Ground-state bootstrap of a Kerr oscillator and one linear mode with two-photon driving

Bosonic modes a and b have, with no cut-off on the number of quanta,
  H = a†²a² − a†a − 0.25(a†² + a²) + 2b†b + 2(a†b† + ab).
Bound its lowest eigenvalue E₀ on both sides.

Bounds, including derived ones, are rounded outwards (lower ones down, upper ones up). Widths and growth factors come from the printed numbers, and keep two significant digits.

Means are taken in a ground state, averaged over (a, b) → (−a, −b) and complex conjugation, so they are real. The equations of motion are
  [a, H] = 2a†a² − 0.5a† − a + 2b†
  [b, H] = 2a† + 2b
Stationarity, ⟨[O, H]⟩ = 0, gives
  O = a²: 4⟨a†a³⟩ − ⟨a†a⟩ + 4⟨b†a⟩ − 0.5 = 0
  O = a†b: −2⟨a†b†a²⟩ + 2⟨a²⟩ + 0.5⟨ab⟩ + 3⟨b†a⟩ − 2⟨b²⟩ = 0
  O = ab: 2⟨a†a²b⟩ + 2⟨a†a⟩ + ⟨ab⟩ − 0.5⟨b†a⟩ + 2⟨b†b⟩ + 2 = 0
  O = b²: 4⟨b†a⟩ + 4⟨b²⟩ = 0
No operator lowers the ground energy, so ⟨O†[H, O]⟩ ≥ 0:
  O = a: −2⟨a†²a²⟩ + 0.5⟨a²⟩ + ⟨a†a⟩ − 2⟨ab⟩ ≥ 0
  O = a†: 2⟨a†²a²⟩ − 0.5⟨a²⟩ + 3⟨a†a⟩ + 2⟨ab⟩ − 1 ≥ 0
  O = b: −2⟨ab⟩ − 2⟨b†b⟩ ≥ 0
  O = b†: 2⟨ab⟩ + 2⟨b†b⟩ + 2 ≥ 0
  O = a†a: ⟨a²⟩ − 2⟨ab⟩ ≥ 0
  O = a†b: 2⟨a†²b†a²b⟩ − 2⟨a†a²b⟩ − 0.5⟨b†a²b⟩ + ⟨a†b†ab⟩ + 2⟨b†ab²⟩ − 4⟨ab⟩ − 3⟨b†b⟩ ≥ 0

For a short certificate, H equals −6.3 + Σ v†Gv, where the positive pivots of G's Gaussian elimination show that it is a sum of squares:
  v = (a², a†a, a†², 1), G = [0.0319, 0.0853, 0, −0.215; 0.0853, 0.957, −0.0853, −2.0642; 0, −0.0853, 0.0111, 0.1726; −0.215, −2.0642, 0.1726, 4.6618], pivots ≈ 0.032, 0.73, 0.0011, 0.17
    v†Gv = a†²a² − 0.213(a†² + a²) − 3.127a†a + 4.684
  v = (b, b†, a, a†), G = [1.091, 0, 0.08, 0.871; 0, 0.909, 1.129, −0.08; 0.08, 1.129, 1.42, −0.037; 0.871, −0.08, −0.037, 0.707], pivots ≈ 1.1, 0.91, 0.012, 0.0044
    v†Gv = −0.037(a†² + a²) + 2.127a†a + 2(a†b† + ab) + 2b†b + 1.616
So E₀ ≥ −6.3.

By themselves, squares O†O with O above weight 2 add nothing, since their leading terms can't cancel. They count in the rows that impose both ⟨O†O⟩ ≥ 0 and ⟨O†[H, O]⟩ ≥ 0. The weights are 1 for a and 2 for b. The table has the least and greatest ⟨H⟩ that the constraints allow, for all O up to a weight, from exactly checked semidefinite duals. The width between them is relative to 1.23, the best upper bound's gain over the best coherent state, whose energy is about −3.062.

constraints | free moments | lower | upper | width | seconds
squares only | 9 | −6.09 | none | — | 0.02
both, weight 2 | 9 | −6.09 | −2.69 | 2.8 | 0.05
both, weight 3 | 20 | −4.74 | −3.16 | 1.3 | 0.1
both, weight 4 | 35 | −4.344 | −4.10 | 0.20 | 0.3
both, weight 5 | 58 | −4.311 | −4.269 | 0.034 | 1
both, weight 6 | 86 | −4.29366 | −4.282 | 0.0095 | 6
both, weight 7 | 125 | −4.29345107 | −4.293372 | 6.4×10⁻⁵ | 30

A trial state with 30 oscillator states a mode gives E₀ ≤ −4.29345069. With constraints left out at weight 6, each bound's distance from the opposite end of the best interval, [−4.29345107, −4.29345069], grows by the factor in brackets:

restriction | lower | upper
O above weight 2 only annihilates | −6.06 (×8400) | −2.69 (×140)
O above weight 2 has at most one creation operator | −4.329 (×170) | −4.255 (×3.4)
no O above weight 2 mixes modes | −4.45 (×750) | −3.69 (×53)
⟨O†[H, O]⟩ ≥ 0 only to weight 5, stationarity kept | −4.2983 (×23) | −4.275 (×1.6)
⟨O†O⟩ only to weight 5 | −4.2948 (×6.4) | −4.279 (×1.3)

With ⟨H⟩ at most the trial state's energy, the constraints bound other means, beside uncertified values.

mean of | certified at weight 6 | an optimum with squares only
a†a | [1.8890, 1.8908] | 2.14
b†b | [1.8604, 1.8687] | 2.13
a†²a² | [2.8573, 2.8594] | 2.63
a†² + a² | [2.1432, 2.1461] | 2.03
a†b + b†a | [−2.4402, −2.4366] | −1.94
a†b† + ab | [−4.2317, −4.2231] | −5.16
a†b†ab | [4.497, 4.513] | not fixed

The best coherent state, rounded to a = −1.3 and b = 1.3, gives E₀ ≤ −3.058. On the Fock states |0, 0⟩, |1, 1⟩, |2, 2⟩, |3, 3⟩, |4, 4⟩,
  H = [0, 2, 0, 0, 0; 2, 1, 4, 0, 0; 0, 4, 4, 6, 0; 0, 0, 6, 9, 8; 0, 0, 0, 8, 16],
and the vector (−0.52, 1, −0.96, 0.6, −0.24) gives E₀ ≤ −3.88. The ratio ⟨a†²a²⟩/⟨a†a⟩² is in [0.7992, 0.8014], so the number distribution is narrower than Poisson's. The covariance of a†a and b†b is positive, in [0.963, 0.999].